Thermal correlation of the spin-½ Heisenberg antiferromagnet in a field on the quartz net at T = 12

The infinite quartz net has sites A, B and C in each cell (x,y,z). The bonds are A–B, A–B(−1,0,0), A–C(−1,0,−1), A–C(0,−1,−1), B–C, B–C(0,−1,0) and their translates, where a bare letter means cell 0. Each site has Pauli matrices σ = (X, Y, Z), and H is the sum of σᵢ·σⱼ over bonds and −2 Zᵢ over sites. Bound ⟨Z₁Z₂⟩, where spin 1 is on A and spin 2 is on B, in any equilibrium state at temperature T = 12 that has all of H's symmetries.

Bounds are rounded outwards (lower ones down, upper ones up), unless marked "about". Gaps come from the printed numbers.

In equilibrium no local operator a can lower the free energy, which gives the energy–entropy balance ⟨a†[H,a]⟩/T ≥ ⟨a†a⟩ ln(⟨a†a⟩/⟨aa†⟩). The right side is convex, and so at least its tangent (1 + t)⟨a†a⟩ − c⟨aa†⟩ whenever c ≥ eᵗ.

Number the nearby sites 3 = B(−1,0,0), 4 = C(−1,0,−1), 5 = C(0,−1,−1), 6 = A(1,0,0), 7 = C, 8 = C(0,−1,0). Then [H, X₁] = −2iZ₁Y₂ + 2iY₁Z₂ − 2iZ₁Y₃ + 2iY₁Z₃ − 2iZ₁Y₄ + 2iY₁Z₄ − 2iZ₁Y₅ + 2iY₁Z₅ − 4iY₁ and [H, Z₁] = −2iY₁X₂ + 2iX₁Y₂ − 2iY₁X₃ + 2iX₁Y₃ − 2iY₁X₄ + 2iX₁Y₄ − 2iY₁X₅ + 2iX₁Y₅, and so on. Symmetry, with complex conjugation, reduces the averages needed below to m₁ = ⟨Z₁Z₂⟩, m₂ = ⟨Z₁⟩, m₃ = ⟨X₁X₂⟩, m₄ = ⟨Z₁Z₂Z₃⟩, m₅ = ⟨Z₁Z₂Z₄⟩, m₆ = ⟨Z₁Z₂Z₅⟩, m₇ = ⟨Z₂Z₃⟩, m₈ = ⟨Z₂Z₄⟩, m₉ = ⟨Z₂Z₅⟩, m₁₀ = ⟨X₂X₃⟩, m₁₁ = ⟨X₂X₄⟩, m₁₂ = ⟨X₂X₅⟩, m₁₃ = ⟨X₁X₂Z₃⟩, m₁₄ = ⟨X₁X₂Z₄⟩, m₁₅ = ⟨X₁X₂Z₅⟩, m₁₆ = ⟨Z₁X₂X₃⟩, m₁₇ = ⟨Z₁X₂X₄⟩ and m₁₈ = ⟨Z₁X₂X₅⟩. Each inequality is scaled to whole numbers.

For a lower bound:
a = X₂ + iY₂ + Z₁X₂ + iZ₁Y₂ has ⟨a†a⟩ = 4 − 4m₁, ⟨aa†⟩ = 4 + 4m₁ + 8m₂ and ⟨a†[H,a]⟩ = −8 − 16m₁ + 24m₂ − 64m₃ − 8m₄ − 8m₅ − 8m₆ + 8m₇ + 8m₈ + 8m₉, and with t = 1/2, c = 5/3 gives 17m₁ + 23m₂ − 8m₃ − m₄ − m₅ − m₆ + m₇ + m₈ + m₉ ≥ 0.
a = X₂ − iY₂ − Z₁X₂ + iZ₁Y₂ has ⟨a†a⟩ = 4 − 4m₁, ⟨aa†⟩ = 4 + 4m₁ − 8m₂ and ⟨a†[H,a]⟩ = 24 − 48m₁ − 24m₂ − 64m₃ + 8m₄ + 8m₅ + 8m₆ + 8m₇ + 8m₈ + 8m₉, and with t = 1, c = 11/4 gives 15 + 45m₁ − 72m₂ − 16m₃ + 2m₄ + 2m₅ + 2m₆ + 2m₇ + 2m₈ + 2m₉ ≥ 0.
a = X₂ − X₁ − iY₁Z₂ + iZ₁Y₂ has ⟨a†a⟩ = 4 − 4m₁ − 8m₃, ⟨aa†⟩ = 4 + 4m₁ and ⟨a†[H,a]⟩ = 16 − 40m₁ − 80m₃ + 8m₇ + 8m₈ + 8m₉ + 16m₁₀ + 16m₁₁ + 16m₁₂, and with t = 1, c = 11/4 gives 13 + 47m₁ + 28m₃ + 2m₇ + 2m₈ + 2m₉ + 4m₁₀ + 4m₁₁ + 4m₁₂ ≥ 0.
The positive operator (1 − X₂X₅)(1 − Y₂Y₅) gives 1 − m₉ − 2m₁₂ ≥ 0.
The positive operator (1 − X₂X₃)(1 − Y₂Y₃) gives 1 − m₇ − 2m₁₀ ≥ 0.
Added with weights 19, 6, 9, 18, 18, these make 243 + 1016m₁ + 5m₂ + 4m₃ − 7m₄ − 7m₅ − 7m₆ + 31m₇ + 49m₈ + 31m₉ + 36m₁₁ ≥ 0. As no m exceeds 1 in size, m₁ ≥ −105/254, about −0.413.

For an upper bound:
a = X₁X₂ + Y₁Y₂ has ⟨a†a⟩ = 2 − 2m₁, ⟨aa†⟩ = 2 − 2m₁ and ⟨a†[H,a]⟩ = −24m₁ − 24m₃ + 8m₇ + 8m₈ + 8m₉, and with t = 0, c = 1 gives −3m₁ − 3m₃ + m₇ + m₈ + m₉ ≥ 0.
a = X₂ − X₁Z₂ + iY₁ − iZ₁Y₂ has ⟨a†a⟩ = 4 + 4m₁, ⟨aa†⟩ = 4 − 4m₁ and ⟨a†[H,a]⟩ = −8 − 32m₁ + 16m₂ − 48m₃ − 8m₇ − 8m₈ − 8m₉, and with t = 0, c = 1 gives −1 − 16m₁ + 2m₂ − 6m₃ − m₇ − m₈ − m₉ ≥ 0.
a = X₂ − iY₂ + X₁ − iY₁ has ⟨a†a⟩ = 4 + 4m₂ + 4m₃, ⟨aa†⟩ = 4 − 4m₂ + 4m₃ and ⟨a†[H,a]⟩ = 16 − 24m₁ − 8m₂ − 8m₃ − 8m₁₃ − 8m₁₄ − 8m₁₅ + 8m₁₆ + 8m₁₇ + 8m₁₈, and with t = 1/4, c = 9/7 gives 31 − 42m₁ − 227m₂ − 11m₃ − 14m₁₃ − 14m₁₄ − 14m₁₅ + 14m₁₆ + 14m₁₇ + 14m₁₈ ≥ 0.
a = X₂ − iY₂ − X₁ + iY₁ has ⟨a†a⟩ = 4 + 4m₂ − 4m₃, ⟨aa†⟩ = 4 − 4m₂ − 4m₃ and ⟨a†[H,a]⟩ = 16 − 40m₁ − 24m₂ − 56m₃ + 8m₁₃ + 8m₁₄ + 8m₁₅ − 8m₁₆ − 8m₁₇ − 8m₁₈, and with t = 1/4, c = 9/7 gives 31 − 70m₁ − 255m₂ − 101m₃ + 14m₁₃ + 14m₁₄ + 14m₁₅ − 14m₁₆ − 14m₁₇ − 14m₁₈ ≥ 0.
a = X₂ + X₁ − iY₁Z₂ − iZ₁Y₂ has ⟨a†a⟩ = 4 + 4m₁, ⟨aa†⟩ = 4 − 4m₁ + 8m₃ and ⟨a†[H,a]⟩ = −24m₁ + 32m₂ − 48m₃ − 8m₇ − 8m₈ − 8m₉, and with t = 1/4, c = 9/7 gives 3 − 255m₁ + 56m₂ + 132m₃ − 14m₇ − 14m₈ − 14m₉ ≥ 0.
Added with weights 154, 57, 1, 1, 7, these make 26 − 3271m₁ + 24m₂ + 8m₃ − m₇ − m₈ − m₉ ≥ 0. As no m exceeds 1 in size, m₁ ≤ 61/3271, about 0.019.

Imposing this for every a on k connected sites, at 12 equally spaced t up to ±0.6875, with stationarity and positive density matrices on k + 1 sites, is a semidefinite program. Gaps are relative to the size of the last interval's midpoint, −0.0900.
k | shapes of k sites | unknown averages | m₁ ≥ | m₁ ≤ | gap | time
1 | 1 | 3 | −1.000 | 0.346 | 1496% | 0.08 s
2 | 1 | 18 | −0.281 | −0.003 | 309% | 0.2 s
3 | 3 | 141 | −0.159 | −0.021 | 153% | 6 s

At k = 3, the range is [−1.000, 1.000] without the balance inequalities, [−0.414, −0.011] with only the negative t, [−0.163, −0.017] with only the positive t, and [−0.165, −0.020] with four t up to ±0.5625. Leaving out stationarity changes neither end by as much as 0.001. At other temperatures, with the t spaced to suit, it is [−0.024, −0.016] at T = 48, [−0.057, −0.024] at T = 24, [−0.449, 0.019] at T = 6 and [−0.772, 0.094] at T = 3.